Eight pairs in 16 levels of a rectangular box, with constant pairing

A grain has 16 twofold levels at ε₁, …, ε₁₆ = 0, 0.3, 1.6, 2.6, 5, 5.1, 7.1, 7.4, 8.1, 9, 9.3, 9.4, 10.7, 11.6, 13.3, 15. With b_i† creating a pair in level i and n_i = b_i†b_i = 0 or 1, H = Σ 2ε_i n_i − Σ G_ij b_i†b_j, where G_ij = 0.5 for all i and j. Bound the lowest energy E of 16 electrons that are all paired (12,870 states).

Bounds are rounded outwards (lower ones down, upper ones up). Gaps come from the printed numbers.

The best single filling of eight levels gives E ≤ 58.2 − 4 = 54.2. Second-order perturbation theory lowers that by 0.5²/1.4 + 0.5²/2 + 0.5²/3.2 + 0.5²/3.8 + … (64 terms) ≈ 1.731, to 52.469, which the bounds below show to be over E. ⟨H⟩ is linear in the positive matrix P_ij = ⟨b_i†b_j⟩ of trace 8, and a single pair's energies are ≥ −1.74, 0.33, 2.58, 4.70, …, so E ≥ 8·(−1.74) = −13.92. Yang's cap of 8·9/16 = 9/2 on P's eigenvalues gives E ≥ (9/2)·(−1.74) + (7/2)·0.33 ≥ −6.68.

Projected BCS gives E ≤ 48.911 and diagonalization gives E ≤ 48.816, a gain of 5.384 on the single filling, and gaps are shares of that. Minimizing ⟨H⟩ under more and more conditions that every state obeys (⪰ 0 marks a Gram matrix) gives lower bounds:
(1) P ⪰ 0, ⟨n_i⟩ ≤ 1 and Σ⟨n_i⟩ = 8 (136 moments, 50 ms): E ≥ 11.598, gap 691%. This optimum has |P(1,2)| = 1.00, above √((1 − ⟨n₁⟩)(1 − ⟨n₂⟩)) = √((1 − 1.00)(1 − 1.00)), which (2) forbids.
(2) Holes, ⟨b_i b_j†⟩ ⪰ 0 (136 moments, 60 ms): E ≥ 42.617, gap 115%.
(3) Positive density matrices for all 120 sets of two levels (256 moments, 0.3 s): E ≥ 42.617, no gain to these digits.
(4) ⟨n_i n_j⟩ ⪰ 0 and Σ_j ⟨n_i n_j⟩ = 8⟨n_i⟩ (256 moments, 0.2 s): E ≥ 48.576, gap 4.5%.
(5) The 32 matrices ⟨m b_i†b_j + (1 − m) b_j b_i†⟩ ⪰ 0, with m = n_k or 1 − n_k and i, j ≠ k (256 moments, 0.4 s): E ≥ 48.576, no gain to these digits.
(6) Both halves of (5) separately, with Σ_(k≠i,j) ⟨n_k b_i†b_j⟩ = 7 P_ij for i ≠ j (1,936 moments, 5 s): E ≥ 48.591, gap 4.2%.
At (5), dropping (2) gives 48.477, (3) gives 43.182 and (4) gives 46.430.

Some of the moments at some of these optima (uncertified), beside the trial states':
optimum | (1) | (2) | (4) | projected BCS | diagonalization
⟨n₁⟩ | 1.00 | 0.90 | 0.97 | 0.97 | 0.97
⟨n₅⟩ | 1.00 | 0.50 | 0.87 | 0.87 | 0.87
⟨n₆⟩ | 1.00 | 0.50 | 0.86 | 0.86 | 0.86
⟨n₇⟩ | 0.45 | 0.50 | 0.64 | 0.62 | 0.63
⟨n₈⟩ | 0.39 | 0.50 | 0.57 | 0.55 | 0.56
⟨n₉⟩ | 0.28 | 0.50 | 0.38 | 0.38 | 0.38
⟨n₁₀⟩ | 0.20 | 0.50 | 0.22 | 0.23 | 0.23
⟨n₁₁⟩ | 0.18 | 0.50 | 0.19 | 0.20 | 0.19
⟨n₁₂⟩ | 0.17 | 0.50 | 0.18 | 0.19 | 0.19
⟨n₁₆⟩ | 0.05 | 0.07 | 0.03 | 0.03 | 0.03
P(8,1) | 0.62 | 0.22 | 0.08 | 0.09 | 0.09
P(8,7) | 0.42 | 0.50 | 0.26 | 0.28 | 0.28
P(8,9) | 0.33 | 0.50 | 0.34 | 0.28 | 0.29
P(8,10) | 0.28 | 0.50 | 0.26 | 0.25 | 0.25
P(8,16) | 0.14 | 0.18 | 0.09 | 0.10 | 0.09
P's top eigenvalue | 8.00 | 5.31 | 2.44 | 2.43 | 2.41

In all, E is 48.591 to 48.816, with the lower bound from step (6), whose own certificate isn't printed. Other sectors are bounded by separate runs of step (6) and of the trial states. A single electron added to level 9 blocks it and brings ε = 8.1, for an energy of 58.698 to 58.887, while 8 pairs have 48.591 to 48.816 and 9 have 64.080 to 64.300. The first minus the mean of the other two, an odd–even difference, is 2.140 to 2.552, so an unpaired electron in this level costs energy.